Bosons in a Landau level at ν = 4 with V₀ and V₂ repulsion: bounds in the thermodynamic limit

Bosons are restricted to a Landau level of the infinite plane, at filling ν = 4. Pairs of relative angular momentum m have the energies V₀ = 1 and V₂ = 0.5, and the others none. The magnetic length is 1. Bound e, the least energy per particle of a translation-invariant state.

Bounds are rounded outwards (lower ones down, upper ones up). Gaps come from the printed numbers.

Uncorrelated bosons have e₀ = 2ν Σ V_m = 12. A condensate with one vortex per cell has e = ν Σ_G u(G) over the reciprocal lattice, with u = Σ V_m L_m(G²) exp(−G²/2) = (3/2 − G² + (1/4) G⁴) exp(−G²/2). Averaged over translations, these bound e from above. Each u is taken at the unrounded G, and r collects the further shells and the rounding.
Triangular, G ≈ 0, 2.69, 4.67, 5.39: 4·[1.5 + 6·0.197 + 6·0.00184 + 6·9.14×10⁻⁵ + r] ≤ 10.77, with r ≈ −0.0011.
Square, G ≈ 0, 2.51, 3.54, 5.01: 4·[1.5 + 4·0.220 + 4·0.0531 + 4·0.000468 + r] ≤ 10.38, with r ≈ −0.0007.
Rectangular of aspect 2.25 (the best of 32 further shapes), G ≈ 0, 1.67, 3.34, 3.76: 4·[1.5 + 2·0.163 + 2·0.0808 + 2·0.0318 + r] ≤ 8.41, with r ≈ 0.05.

The pair projector on m has the Fourier transform 4π L_m(q²) exp(−q²/2), with Laguerre's L_m. A positive-definite interaction costs at least its Hartree energy less its self-energy, which for that projector is ν − (−1)^m per particle. Pairs with odd m don't occur, so their energies can be changed freely, and the others can be lowered. So use any pair energies w_m with w_m ≤ V_m for even m and P(x) = Σ w_m L_m(x) ≥ 0 for x = q² ≥ 0. Then e ≥ 3 Σ_even w_m + 5 Σ_odd w_m.
With w₀, …, w₃ = 1, 0.36, 0.5, 0, Σ w_m L_m(x) = 1.86 − 1.36 x + 0.5 x²/2!. An exact root count shows P ≥ 0, with a local minimum of 0.010 at q ≈ 1.65. So e ≥ 3·1.5 + 5·0.36 ≥ 6.30.
With w₀, …, w₅ = 1, 0.388, 0.5, 0.161, 0, −0.018, Σ w_m L_m(x) = 2.031 − 1.781 x + 0.803 x²/2! + 0.019 x³/3! − 0.09 x⁴/4! + 0.018 x⁵/5!. An exact root count shows P ≥ 0, with local minima of 0.00027 at q ≈ 1.54 and 0.38 at q ≈ 3.90. So e ≥ 3·1.5 + 5·0.531 ≥ 7.15.

The table gives the best such bound, with w_m to six places, as more m are used, so its rows are separate certificates that can beat the more coarsely rounded working above. It also describes the dual optimum (uncertified): the rings where P = 0, which carry all its structure factor, and its pairs per particle in each channel, which would be 8 without correlations.
m ≤ | e ≥ | gap | first rings, q | pairs, m = 0, 2, … | time
1 | 3.00 | 151% | – | 3.00 | 0.1 s
3 | 6.33 | 58% | 1.65 | 5.88, 0.89 | 0.3 s
5 | 7.16 | 35% | 1.54, 3.92 | 6.48, 1.37, 15.8 | 0.3 s
7 | 7.16 | 35% | 1.54, 3.92 | 6.48, 1.36, 15.8, 3.50 | 0.4 s
9 | 7.20 | 34% | 1.54, 3.81 | 6.49, 1.45, 15.1, 9.28 | 0.3 s
13 | 7.24 | 33% | 1.53, 3.69, 4.57 | 6.53, 1.42, 14.5, 11.0 | 0.5 s
21 | 7.24 | 33% | 1.53, 3.69, 4.50 | 6.54, 1.42, 14.5, 11.0 | 0.6 s
33 | 7.24 | 33% | 1.53, 3.67, 4.39 | 6.53, 1.44, 14.5, 11.1 | 1 s
So 7.24 ≤ e ≤ 8.41, with the lower bound from the row m ≤ 13, whose own certificate isn't printed. Gaps are shares of e₀ − 8.41 = 3.59, and include the trial state's error.

Other fillings, with m ≤ 21:
ν | e ≥ | e ≤ | best state tried
2/3 | 0.49 | 1.41 | rectangular of aspect 2.25
3/2 | 2.14 | 3.16 | rectangular of aspect 2.25
3 | 5.20 | 6.31 | rectangular of aspect 2.25
6 | 11.34 | 12.61 | rectangular of aspect 2.25
20 | 40.00 | 42.01 | rectangular of aspect 2.25